Blume–Emery–Griffiths model on the rhombohedral lattice of chains, with J₁, J₂, J₃, K₁ and D

The infinite rhombohedral lattice of chains consists of the integer points (x, y, z) with x − y ≡ z mod 3, with metric R² = 10x² + 10xy + 10y² + z². Each site has a spin S = 0 or ±1, and H = Σ J SᵢSⱼ + Σ K Sᵢ²Sⱼ² + Σ D Sᵢ², counting each pair once, with couplings labelled by symmetry class.

class | R² | example | pairs per site
1 | 9 | (0,0,0) to (0,0,3) | 1
2 | 11 | (0,0,0) to (1,0,1) | 3
3 | 14 | (0,0,0) to (0,1,2) | 3

Bound the ground-state energy per site, E₀, for (J₁, J₂, J₃, K₁, D) = (−3, 1, 2, 2, 4), (−3, 3, 2, 2, 8) and (5, 4, 4, 1, −1).

With spatial averages Q = ⟨S²⟩, C = ⟨SᵢSⱼ⟩ and X = ⟨Sᵢ²Sⱼ²⟩, the energy per site is E = J₁C₁ + 3J₂C₂ + 3J₃C₃ + K₁X₁ + DQ. An inequality that holds in every state of a small cluster can be averaged over all the cluster's symmetry images. That makes it a linear constraint on these moments in any configuration, periodic or not. Below, a, b, c, … are the values on a cluster's sites, in order, and brackets give the classes of their pairs. Each step adds a constraint that the last optimum violates, and minimizes E again. The steps were picked from a wider search, with the final certificate known.

For (−3, 1, 2, 2, 4), E = 4Q − 3C₁ + 3C₂ + 6C₃ + 2X₁. Term by term, E ≥ −12 at the moments (Q, C₁, C₂, C₃, X₁) = (0, 1, −1, −1, 0).
On the pair a (0,0,0), b (0,0,3) [in class 1], the integer N = b−a has ⟨N⟩ = 0 and ⟨N²⟩ = 2Q − 2C₁, so N(N−1) ≥ 0 gives L₁ = Q − C₁ ≥ 0. It was −1 at the last optimum; now linear programming gives E ≥ −9 at (0, 0, −1, −1, 0).
On (0,0,0), (0,1,2) [in class 3], a² + b² + 2ab ≥ 0 in all 3² states, so L₂ = Q + C₃ ≥ 0. It was −1; now E ≥ −8 at (1, 1, −1, −1, 0).
On the sites of L₁, −ab + a²b² ≥ 0 in all 3² states, so L₃ = −C₁ + X₁ ≥ 0. It was −1; now E ≥ −6 at (1, 1, −1, −1, 1).
On the triangle a (0,0,0), b (1,0,1), c (0,1,2) [ab, bc in class 2; ac in 3], a² + c² + ab + 2ac + bc ≥ 0 in all 3³ states, so L₄ = Q + C₂ + C₃ ≥ 0. It was −1; now E ≥ −3 at (1, 1, 0, −1, 1).
On (0,0,0), (1,0,1), (0,0,3) [ac in 1; ab in 2; bc in 3], b² + c² − ab − ac + 2bc ≥ 0 in all 3³ states, so L₅ = 2Q − C₁ − C₂ + 2C₃ ≥ 0. It was −1; now E ≥ −2 at (1, 1, −1/3, −2/3, 1).
On the sites of L₄, ab + ac + bc ≥ −1 in all 3³ states, so L₆ = 1 + 2C₂ + C₃ ≥ 0. It was −1/3, but (1, 0, 0, −1, 0) still reaches −2.
On the sites of L₁, −a² − b² + a²b² ≥ −1 in all 3² states, so L₇ = 1 − 2Q + X₁ ≥ 0. It was −1; now E ≥ −8/5 at (4/5, 3/5, −1/5, −3/5, 3/5).
The certificate is E + 8/5 = (8/5)L₃ + 2L₄ + (7/5)L₅ + (6/5)L₆ + (2/5)L₇, in which no term is negative. From above, a search of periodic cells suggests S = 0 where z ≡ 0, 5 mod 10; S = −1 for 1, 4, 7, 8; otherwise S = +1 (10-site cell). Per cell SᵢSⱼ sums to 6 over 10, −6 over 30 and −18 over 30 pairs, which matches the optimum, so E₀ = −8/5.
Relative to the ordering energy (a uniformly random configuration’s energy minus this one’s), 32/9 + 8/5 = 232/45, the gap went 202%, 144%, 124%, 85%, 27%, 7.8%, 7.8%, 0, and dropping one constraint reopens it to 7.8% (L₃), 7.8% (L₄), 27% (L₅), 7.8% (L₆) or 7.8% (L₇). For general couplings the multipliers are (3J₂ + 2K₁ + D − 3J₁ − 6J₃)/5 on L₃, 2J₁ + 2K₁ + D on L₄, (6J₃ − 2J₁ − 3J₂ − 2K₁ − D)/5 on L₅, (6J₂ + 3J₃ − 6J₁ − 6K₁ − 3D)/5 on L₆ and (3J₁ − 3J₂ + 6J₃ + 3K₁ − D)/5 on L₇. Varying K₁ alone, the proof holds for 4/3 ≤ K₁ ≤ 3. Above 3 the structure is beaten by S = −1 where z ≡ 0 mod 4; S = +1 for 2; otherwise S = 0 (4-site cell), with moments (1/2, 0, 0, −1/2, 0).

For (−3, 3, 2, 2, 8), E = 8Q − 3C₁ + 9C₂ + 6C₃ + 2X₁. With L₁ to L₇, E ≥ −3 at (0, 0, −1, 1, 0).
On (0,0,0), (1,0,1) [in class 2], a² + b² + 2ab ≥ 0 in all 3² states, so L₈ = Q + C₂ ≥ 0. It was −1; now E ≥ −1 at (1/2, 1/2, −1/2, 0, 1/2).
On the sites of L₄, a² + 2b² + c² + 3ab + 2ac + 3bc ≥ 0 in all 3³ states, so L₉ = 2Q + 3C₂ + C₃ ≥ 0. It was −1/2; now E ≥ −1/3 at (2/3, 2/3, −1/3, −1/3, 2/3).
The certificate is E + 1/3 = L₁ + 2L₃ + (13/3)L₄ + (1/3)L₆ + (4/3)L₉. Take S = −1 where z ≡ 0 mod 3; S = +1 for 1; otherwise S = 0 (3-site cell). Per cell SᵢSⱼ sums to 2 over 3, −3 over 9 and −3 over 9 pairs, which matches the optimum, so E₀ = −1/3.
Relative to the ordering energy, 56/9 + 1/3 = 59/9, the gap went 41%, 10%, 0, and dropping one constraint reopens it to 5.1% (L₁), 14% (L₃), 7.1% (L₄), 2.5% (L₆) or 10% (L₉). As C₁ = 2/3 − L₁ + (1/3)L₄ − (2/3)L₆ + (1/3)L₉, any configuration within ε of E₀ has 2/3 − 2ε ≤ C₁ ≤ 2/3 + (1/4)ε.

For (5, 4, 4, 1, −1), E = −Q + 5C₁ + 12C₂ + 12C₃ + X₁. With L₁ to L₉, E ≥ −17 at (1, −1, 0, −1, 1).
On the sites of L₅, a² + c² + ab + ac + bc − a²c² ≥ 0 in all 3³ states, so L₁₀ = 2Q + C₁ + C₂ + C₃ − X₁ ≥ 0. It was −1; now E ≥ −12 at (1, 0, 0, −1, 1).
The certificate is E + 12 = L₂ + (7/2)L₆ + 6L₇ + 5L₁₀ + (5/2)(1 + C₃). Take S = −1 where z ≡ 0, 1 mod 4; otherwise S = +1 (4-site cell). Per cell SᵢSⱼ sums to 0 over 4, 0 over 12 and −12 over 12 pairs, which matches the optimum, so E₀ = −12.
Relative to the ordering energy, −2/9 + 12 = 106/9, the gap went 42%, 0, and dropping one constraint reopens it to 51% (L₇) or 42% (L₁₀). Dropping just L₂ or L₆ costs nothing. The simpler choice of S = −1 where z ≡ 0 mod 2; otherwise S = +1 (2-site cell) has moments (1, −1, −1, 1, 1), so the certificate's nonzero terms are L₂ = 2 and 1 + C₃ = 2, and it lies 2 + (5/2)·2 = 7 above the lower bound.

The searches whose results were kept took 0.08 s, with candidate clusters and inequalities already listed.